Weighted clusters for the transverse-field Ising antiferromagnet on the triangle-decorated NbO net, J = (1, 1), h = 0.8

Spins 1/2 with Pauli matrices X, Y, Z sit on the infinite NbO net with an extra site joined to both ends of every bond. Its 3D cell has nine sites (A1 to A3, B1 to B6), and A2(−1,0,−1) is A2 shifted by (−1,0,−1) cells. Each cell's 18 bonds form two symmetry classes:
class 1, J₁ = 1: A1–A2, A1–A2(−1,0,−1), A1–A3, A1–A3(−1,−1,0), A2–A3(0,−1,0), A2–A3(0,0,1) (original bonds, making a connected net)
class 2, J₂ = 1: A1–B1, A1–B2, A1–B3, A1–B4, A2–B2, A2–B4(1,0,1), A2–B5, A2–B6, A3–B1(1,1,0), A3–B3, A3–B5(0,0,−1), A3–B6(0,1,0) (making a connected net)
H = Σ J ZᵢZⱼ − h Σ Xᵢ counts each bond once, with h = 0.8. Bound the ground-state energy per site, e.

Bounds are rounded outwards (lower ones down, upper ones up). Gaps and percentages come from the printed numbers.

Let z₁, z₂ be the means of ⟨ZZ⟩ over each class and x(A), x(B) those of ⟨X⟩ over each letter's sites. Then e = (2/3)z₁ + (4/3)z₂ − (4/15)x(A) − (8/15)x(B). A site's X term anticommutes with its half of its bonds, of norm 4 at an A site and 1 at a B site. Their squares add, so e ≥ −(1/3)√(0.8² + 4²) − (2/3)√(0.8² + 1²) ≥ −2.2135.

Any state bounds e from above. These repeat a unit along the given cell vectors, perhaps with commuting or disjoint gates on top, so that interval arithmetic can evaluate them on the infinite lattice.
optimized unit | repeated by | e ≤
18 unentangled spins | (1,1,0) (1,0,1) (0,1,1) | −1.2266
18 spins with 36 commuting gates exp(−iθSᶻSᶻ), one a bond, in local axes | (1,1,0) (1,0,1) (0,1,1) | −1.2338
one 16-site and two 1-site clusters | (1,1,0) (1,0,1) (0,1,1) | −1.2319
one 16-site and two 1-site clusters joined by three 4-site gates | (1,1,0) (1,0,1) (0,1,1) | −1.2369

For Anderson's cluster bound, spread one cell's total couplings, 6 for z₁, 12 for z₂, −2.4 for x(A) and −4.8 for x(B), over the matching terms in a cluster, to make an operator W. Averaged over its symmetry copies, ⟨W⟩ = 9e in the ground state, so e ≥ λ/9 for its lowest eigenvalue λ. The weights can be tuned, and other terms added with weights that cancel over equivalent places, since neither changes that average. These are six of 50 clusters tried with tuned weights, each the best trade-off of bound and simplicity in its size range, except IV, picked as a weaker contrast:
I, A1 with four of its eight neighbours: A1, B2, A2, B4, A2(−1,0,−1)
II, A1 with six of its eight neighbours: A1, B2, A2, B1, B3, A3, A3(−1,−1,0)
III, A1 with its eight neighbours: A1, B1, B2, B3, B4, A2, A3, A2(−1,0,−1), A3(−1,−1,0)
IV, a class-1 bond with eight of its 13 neighbours: A1, A2, B1, B3, B5, B6, A3, A3(0,−1,0), A3(0,0,1), A3(−1,−1,0)
V, B1 with its two neighbours and eight further sites: B1, A1, A3(−1,−1,0), B2, B4, B6(−1,0,0), B5(−1,−1,−1), A2, A2(−1,0,0), A2(−1,0,−1), A2(−1,−1,−1)
VI, A1 with its eight neighbours and four further sites: A1, B2, A2, B4, A2(−1,0,−1), B1, B3, A3, A3(−1,−1,0), B2(−1,0,−1), A1(−1,0,−1), B4(1,0,1), A1(1,0,1)

The table has certified lower bounds on e, with the number of free weights in brackets. The gap is from a row's best bound to the best trial state's energy, relative to that energy's magnitude, 1.2369.
cluster | sites | bonds by class | equal weights | tuned weights | added pair terms | added three-site terms | gap | seconds
I | 5 | 2+4 | −1.2807 | −1.2689 (2) | −1.2676 (4) | −1.2676 (6) | 2.5% | <0.1
II | 7 | 3+6 | −1.2768 | −1.2556 (7) | −1.2529 (18) | −1.2529 (52) | 1.3% | 0.4
III | 9 | 4+8 | −1.2769 | −1.2490 (2) | −1.2452 (4) | −1.2452 (6) | 0.67% | 0.3
IV | 10 | 5+8 | −1.3031 | −1.2572 (3) | −1.2531 (7) | −1.2528 (11) | 1.3% | 0.8
V | 11 | 5+10 | −1.2720 | −1.2493 (5) | −1.2463 (14) | −1.2455 (46) | 0.70% | 9
VI | 13 | 6+12 | −1.2712 | −1.2469 (12) | −1.2405 (53) | not run | 0.29% | 29
On VI, tuned weights close 71% of the gap from −1.2712 and added pair terms 19%. The 9 sites of III beat the 10 of IV by 0.0076.

Number the sites of III from 1 to 9. Each row's terms share its weight evenly.
for | terms | equal weight | mean in a ground state of that W | tuned weight
z₁ | 1–6, 1–7, 1–8, 1–9 | 6 | −0.703 | 6
z₂ | 1–2, 1–3, 1–4, 1–5 | 6 | −0.166 | 6.2
z₂ | 2–9, 3–6, 4–7, 5–8 | 6 | −0.079 | 5.8
x(A) | 1 | −0.48 | 0.236 | −1.6
x(A) | 6, 7, 8, 9 | −1.92 | 0.628 | −0.8
x(B) | 2, 3, 4, 5 | −4.8 | 0.933 | −4.8
Equal weights let z₂ be −0.166 on 1–2 but −0.079 on the equivalent 2–9. Tuning gives these two terms the weights 1.6 and 1.5, and both means become −0.069 in a mixture of the tuned W's lowest states. With these rounded weights, interval Cholesky factorization proves W ≥ −11.2418, so e ≥ −1.2491. The table's −1.2490 comes from a separate certificate, with the weights tuned to seven decimals.

That optimum still tells apart operators that the lattice makes equivalent. Added terms equalize the set below, the best of up to four tried, using one of the two further free weights.
added terms | mean beforehand | weight
Y₁Y₂, Y₁Y₃, Y₁Y₄, Y₁Y₅ | 0.111 | −0.7
Y₃Y₆, Y₄Y₇, Y₅Y₈, Y₂Y₉ | 0.213 | 0.7
The six earlier weights are now 6, 6.1, 5.9, −1.3, −1.1, −4.8. With this rounding, W ≥ −11.2073, so e ≥ −1.2453, a gain of 0.0038. The table's −1.2452 comes from a separate certificate, with all four free weights tuned to seven decimals.

The best lower bound is the table's entry for VI with added pair terms, whose certificate isn't printed. So −1.2405 ≤ e ≤ −1.2369, which is 0.0103 to 0.0139 below the unentangled state's −1.2266.
uncertified mean | optimum of cluster VI | best trial state | difference × coefficient in e
z₁ | −0.8531 | −0.8900 | −0.0246
z₂ | −0.0473 | −0.0311 | 0.0216
x(A) | 0.3195 | 0.2798 | 0.0106
x(B) | 0.9814 | 0.9892 | −0.0042
The last column adds up to 0.0034, which differs from cluster VI's gap of 0.0036 owing to rounding.

Retuning cluster III, without added terms, at other values of h gives these bounds, beside its uncertified means:
h | e ≥ | z₁ | z₂ | x(A) | x(B)
0.2 | −0.8051 | −0.94 | −0.03 | 0.16 | 0.98
0.4 | −0.9485 | −0.91 | −0.04 | 0.24 | 0.98
0.6 | −1.0965 | −0.86 | −0.05 | 0.31 | 0.97
1 | −1.4060 | −0.75 | −0.08 | 0.46 | 0.96
1.2 | −1.5676 | −0.68 | −0.10 | 0.53 | 0.96
1.6 | −1.9035 | −0.56 | −0.12 | 0.65 | 0.96
Used as a trial state at another h, the original ground state has energy e + (−(1/3)x(A) − (2/3)x(B))(h − 0.8), which can't be below that row's bound. Since e ≤ −1.2369, h = 1.2 gives (1/3)x(A) + (2/3)x(B) ≤ (−1.5676 + 1.2369)/(−0.4) ≤ 0.827 and h = 0.4 gives (1/3)x(A) + (2/3)x(B) ≥ (−0.9485 + 1.2369)/0.4 ≥ 0.721.